Exactly solvable pieces for the spin-3/2 Heisenberg model on the square-kagome lattice, J = (1, 1/2)

Spins 3/2 sit on the infinite square-kagome lattice (corner-sharing triangles around squares and octagons). Its 2D cell has six sites (A1, A2, B1 to B4), and B2(0,1) is B2 shifted by (0,1) cells. Each cell's twelve bonds form two symmetry classes:
class 1, J₁ = 1: A1–B1, A1–B2(0,1), A1–B3, A1–B4(0,1), A2–B1(−1,0), A2–B2(−1,0), A2–B3, A2–B4 (making a connected net)
class 2, J₂ = 1/2: B1–B2, B1–B3, B2–B4, B3–B4 (making squares)
H = Σ J Sᵢ·Sⱼ counts each bond once, with ħ = 1. Bound the ground-state energy per site, e.

Decimal bounds are rounded outwards (lower ones down, upper ones up). Gaps and percentages come from the printed numbers.

Let cₖ be the mean of ⟨S·S⟩ over class k. The classes have 4/3 and 2/3 bonds per site, so e = (4/3)c₁ + (1/3)c₂. An operator inequality on a small piece, averaged over its symmetry copies, constrains c₁ and c₂ in any state. Minimizing e under such constraints gives a lower bound. A piece's sites are numbered as listed, and a sum of spins shares its letter with its quantum number.

Single bonds allow −15/4 ≤ c₁, c₂ ≤ 9/4, so e ≥ −25/4, with the optimum c = (−15/4, −15/4).

Stars.
(a) On the four-arm star {A1, B1, B3, B2(0,1), B4(0,1)}, K = S₂+S₃+S₄+S₅ and T = S₁+K give S₁·K = (1/2)T(T+1) − (1/2)K(K+1) − 15/8, with minimum −21/2 at (K, T) = (6, 9/2) (next −9 at (5, 7/2), then −15/2 at (4, 5/2)). Its four bonds of class 1 give 4c₁ ≥ −21/2, which the last optimum's −15 violates.
(b) The four-arm star {B1, A1, B2, B3, A2(1,0)} has the levels of (a). Its bonds 1–2, 1–5 (class 1) and 1–3, 1–4 (class 2) give 2c₁ + 2c₂ ≥ −21/2, which the last optimum's −15 violates.
By (a) and (b), e = (1/4)(4c₁) + (1/6)(2c₁ + 2c₂) ≥ −21/8 − 7/4 = −35/8, now at c = (−21/8, −21/8).

Simplices.
(c) On the triangle {A1, B1, B3}, T = S₁+S₂+S₃ gives S₁·S₂ + S₁·S₃ + S₂·S₃ = (1/2)T(T+1) − 45/8, with minimum −21/4 at T = 1/2 (next −15/4 at 3/2, then −5/4 at 5/2). Its bonds 1–2, 1–3 (class 1) and 2–3 (class 2) give 2c₁ + c₂ ≥ −21/4, which the last optimum's −63/8 violates.
By (a) and (c), e = (1/6)(4c₁) + (1/3)(2c₁ + c₂) ≥ −7/4 − 7/4 = −7/2, now at c = (−21/8, 0).

Complete multipartite pieces.
(d) On the square {B1, B4, B2, B3} (opposite corners first), K = S₁+S₂, L = S₃+S₄ and T = K+L give K·L = (1/2)T(T+1) − (1/2)L(L+1) − (1/2)K(K+1), with minimum −12 at (K, L, T) = (3, 3, 0) (next −11 at (3, 3, 1)). Its four bonds of class 2 give 4c₂ ≥ −12, which the last optimum's 0 satisfies.
They gain nothing, as c = (−21/8, 0) still satisfies the one inequality kept for these pieces.

Pieces with weighted inner bonds.
(e) On the bow tie {A1, B1, B3, B2(0,1), B4(0,1)}, K = S₂+S₃, L = S₄+S₅, M = K+L and T = S₁+M give 2S₁·M + S₄·S₅ + S₂·S₃ = T(T+1) − M(M+1) + (1/2)L(L+1) + (1/2)K(K+1) − 45/4, with minimum −33/2 at (K, L, M, T) = (2, 2, 4, 5/2), (2, 3, 5, 7/2) and (3, 3, 6, 9/2) (next −31/2 at (1, 2, 3, 3/2) and (1, 3, 4, 5/2)), up to swapping like groups of sites. Its bonds 1–2, 1–3, 1–4, 1–5 (class 1) and 2–3, 4–5 (class 2), counted with their weights, give 8c₁ + 2c₂ ≥ −33/2, which the last optimum's −21 violates.
By (e), e = (1/6)(8c₁ + 2c₂) ≥ −11/4, now at c = (−21/8, 9/4).

Trial states give upper bounds.
Put B1, B2, B3 and B4 down and A1 and A2 up in every cell. Then 8 of 8 and 0 of 4 bonds are antiparallel, so c = (−9/4, 9/4) and e ≤ −9/4 = −2.25.
On each antiparallel bond, with i up and j down, now apply exp(−2iθ SˣᵢSʸⱼ), and write s = sin θ, u = cos θ. These gates commute, and a partner of spin S shortens a site's mean spin by u^(2S). Summing 2S over a site's partners gives m = 12 (A1, A2) and 6 (B1, B2, B3, B4). With g = uᵐ⁻¹, a gated bond's ⟨S·S⟩ is multiplied by gᵢgⱼ + s(gᵢ + gⱼ), and any other's by u^(2S) for each partner that its ends don't share:
  c₁ = −(9/4)u¹⁶ − (9/4)su⁵ − (9/4)su¹¹
  c₂ = (9/4)u⁶
At s = 0.13, c ≈ (−2.5098, 2.1378) and e ≤ −2.6338.

Each row keeps the pieces above it, except in the last column. Gaps run from the exact fractions above to the −2.6338 of the gated state, relative to its magnitude.
pieces added | inequalities kept for these pieces (the strongest for each left side) | e ≥ | gap | e ≥ from these and single bonds
single bonds | 4 | −6.2500 | 137% | −6.2500
stars | 5 | −4.3750 | 66% | −4.3750
simplices | 1 | −3.5000 | 33% | −4.2500
complete multipartite pieces | 1 | −3.5000 | 33% | −6.0000
pieces with weighted inner bonds | 27 | −2.7500 | 4.4% | −2.7500
The last column also rests on:
  for simplices, e = (2/3)c₁ + (1/3)(2c₁ + c₂) ≥ −5/2 − 7/4 = −17/4
  for complete multipartite pieces, e = (4/3)c₁ + (1/12)(4c₂) ≥ −5 − 1 = −6
Of the inequalities kept in all rows together, 29 aren't printed above, as no bound in the table needs them.

So −2.7500 ≤ e ≤ −2.6338. With e ≤ −2.6338, the inequalities above force −2.625 ≤ c₁ ≤ −1.325; c₂ ≥ −2.599.

Varying J₂ alone also uses:
  16c₁ + 6c₂ ≥ −69/2, from weights 4 (1–2, 1–3, 1–4, 1–5) and 3 (2–3, 4–5) on the bow tie {A1, B1, B3, B2(0,1), B4(0,1)}
  14c₁ + 8c₂ ≥ −69/2, from weights 4 (1–2, 1–3, 1–4, 1–5) and 3 (2–3, 4–5) on the bow tie {B1, A1, B3, B2, A2(1,0)}
The bound is then a broken line:
J₂ | optimal c | e ≥
0 to 1/2 | (−21/8, 9/4) | −7/2 + (3/2)J₂
1/2 to 3/4 | (−15/8, −3/4) | −5/2 − (1/2)J₂
3/4 to 8/7 | (−69/44, −69/44) | −23/11 − (23/22)J₂
8/7 to 2 | (−3/4, −3) | −1 − 2J₂